The 4dσ level of BeLi⁶⁺ at R = 4 bohr

An electron in ℝ³ has H = −½Δ − 4/r_A − 3/r_B in atomic units, with A and B fixed 4 apart. In ξ = (r_A+r_B)/4 and η = (r_B−r_A)/4, 4dσ has axial angular momentum m = 0, one node in ξ and 2 nodes in η. We enclose the 4dσ eigenvalue E.

Bounds are rounded outwards (lower ones down, upper ones up). Gaps and percentages come from the printed numbers, unless stated otherwise.

At R = 0 the level is the 4d state of charge 7, at −49/32. 2sσ, 3pσ and 4dσ never cross, so at large R they end at −2 (n = 2 on A), −9/8 (n = 2 on B) and −8/9 (n = 3 on A), 4dσ with parabolic numbers n₁ = 1, n₂ = 1.

With E = −(1/8)p², 2r_Ar_B(H−E) splits into
X = −∂(ξ²−1)∂ + p²(ξ²−1) − 28ξ on ξ > 1 and Y = −∂(1−η²)∂ + p²(1−η²) − 4η on |η| < 1.
Let α be X's second eigenvalue, and β Y's third. Both grow with p, and they cancel at the p of 4dσ. So any p and λ with α ≥ λ ≥ −β prove E ≥ −(1/8)p², and the reverse inequalities prove the reverse.

For a lower bound take p = 3.63 and λ = −13.1, and put ν = 28/2p = 1400/363 and x = 7.26(ξ−1). Expand in Laguerre functions, f = e^(−x/2) Σ cₖLₖ(x). X is the diagonal 14.52(k+1/2) − ν(ν−1) − 28, plus D†D with D = x d/dx + x/2 − 1037/363. D†D is a sum of squares that link neighbouring k. Dropping the squares that reach k ≥ 3 can only lower X + 13.1. It leaves a diagonal tail ≥ 24.9 and this form, exact in the proof and rounded here:
−18.66c₀² − 4.138c₁² + 10.38c₂² + (2.857c₀ + c₁)² + (1.857c₁ + 2c₂)².
Gaussian elimination, here and below on the exact form, gives the pivots −10.5 (c₀), 1.09 (c₁), 1.70 (c₂). Each negative one counts an eigenvalue under λ, and with one negative pivot, α ≥ −13.1.

On series Σ (2l+1)uₗPₗ(η) of Legendre polynomials, Y − 13.1 has the form Σ [(2l+1)(l²+l−17.1)uₗ² + 4(l+1)(uₗ−uₗ₊₁)² + 13.1769(l+1)(l+2)(uₗ−uₗ₊₂)²/(2l+3)]. Dropping the squares that reach l ≥ 6 leaves a tail ≥ 24.9 and this symmetric 6×6 band matrix:
l | diagonal | to l+1 | to l+2 | pivot
0 | −4.315 | −4 | −8.785 | −4.32
1 | −17.49 | −8 | −15.81 | −13.8
2 | −4.126 | −12 | −22.59 | 13.8
3 | 37.39 | −16 | −29.28 | 44.8
4 | 84.69 | −20 | – | 18.7
5 | 191.2 | – | – | 70.8
With 2 negative pivots, β ≥ 13.1 and E ≥ −(1/8)(3.63)² ≥ −1.648.

For an upper bound keep every square, but set the coefficients with k ≥ 3 or l ≥ 6 to zero, which can only raise α and β. At p = 3.57, λ = −13.5 and ν = 200/51, X + 13.5 gives
−18.82c₀² − 4.537c₁² + 9.743c₂² + (2.922c₀ + c₁)² + (1.922c₁ + 2c₂)² + (0.9216c₂)²,
with pivots −10.3 (c₀), 0.985 (c₁), −0.395 (c₂), so α < −13.5. Y − 13.5 gives Σ [(2l+1)(l²+l−17.5)uₗ² + 4(l+1)(uₗ−uₗ₊₁)² + 12.7449(l+1)(l+2)(uₗ−uₗ₊₂)²/(2l+3)]:
l | diagonal | to l+1 | to l+2 | pivot
0 | −5.003 | −4 | −8.497 | −5.00
1 | −19.21 | −8 | −15.29 | −16.0
2 | −7.155 | −12 | −21.85 | 7.36
3 | 33.12 | −16 | −28.32 | 31.8
4 | 115.1 | −20 | – | −22.8
5 | 251.0 | – | – | 400
With 3 negative pivots, β < 13.5 and E < −1.593.

Keeping N Laguerre and L Legendre terms, and tuning p, gives these bounds on E. The spreads are the distances between the two bounds on α, and on β, at the true p.
N | L | α spread | β spread | lower | upper | gap/(−E) | time
0 | 0 | – | – | −3.29 | none | – | 4 ms
3 | 4 | 0.05 | 3 | −1.75 | −1.55 | 12% | 8 ms
3 | 6 | 0.05 | 0.4 | −1.634 | −1.607 | 1.7% | 6 ms
4 | 8 | 4×10⁻⁶ | 0.003 | −1.60980 | −1.60958 | 0.014% | 6 ms
4 | 10 | 4×10⁻⁶ | 1×10⁻⁵ | −1.60959823 | −1.60959739 | 5.2×10⁻⁵% | 8 ms
5 | 12 | 2×10⁻⁸ | 1×10⁻⁸ | −1.6095974832 | −1.6095974809 | 1.4×10⁻⁷% | 7 ms
The first row, with no squares, solves 6p + 14/p − 196/p² = 26. With long cuts but one whole group of squares omitted, the bound is −2.39 without p²(1−η²) (48% too low), −1.85 without D†D (15% too low) and −1.83 without 4(1−η) (14% too low).

Uncertified, the eigenfunctions of X and Y for 4dσ have ⟨ξ⟩ = 1.479, ⟨ξ²⟩ = 2.353, ⟨η⟩ = 0.272 and ⟨η²⟩ = 0.338. So ⟨1/r_A⟩ = (1/2)(1.479 + 0.272)/(2.353 − 0.338) = 0.434, ⟨1/r_B⟩ = (1/2)(1.479 − 0.272)/(2.353 − 0.338) = 0.300. Their unrounded values give ⟨−½Δ⟩ = 1.03 and, by the virial theorem, dE/dR = 0.15.

Going through the united atom's n = 4 shell, cuts that reach a gap of 0.01% before rounding give:
level | ξ, η nodes | p | N | L | E
4sσ | 3, 0 | 2.6 | 6 | 7 | [−0.87348, −0.87346]
4pσ | 2, 1 | 3.0 | 5 | 6 | [−1.1148, −1.1146]
4pπ | 2, 0 | 2.7 | 5 | 6 | [−0.93760, −0.93754]
4dσ | 1, 2 | 3.6 | 4 | 9 | [−1.6097, −1.6095]
4dπ | 1, 1 | 3.2 | 4 | 7 | [−1.2418, −1.2417]
4dδ | 1, 0 | 2.9 | 4 | 6 | [−1.0237, −1.0236]
4fσ | 0, 3 | 4.3 | 3 | 10 | [−2.2814, −2.2813]
4fπ | 0, 2 | 3.7 | 3 | 8 | [−1.6870, −1.6868]
4fδ | 0, 1 | 3.3 | 3 | 7 | [−1.3363, −1.3362]
4fφ | 0, 0 | 3.0 | 3 | 5 | [−1.1179, −1.1178]
This proves 4fσ < 4fπ < 4dσ < 4fδ < 4dπ < 4fφ < 4pσ < 4dδ < 4pπ < 4sσ.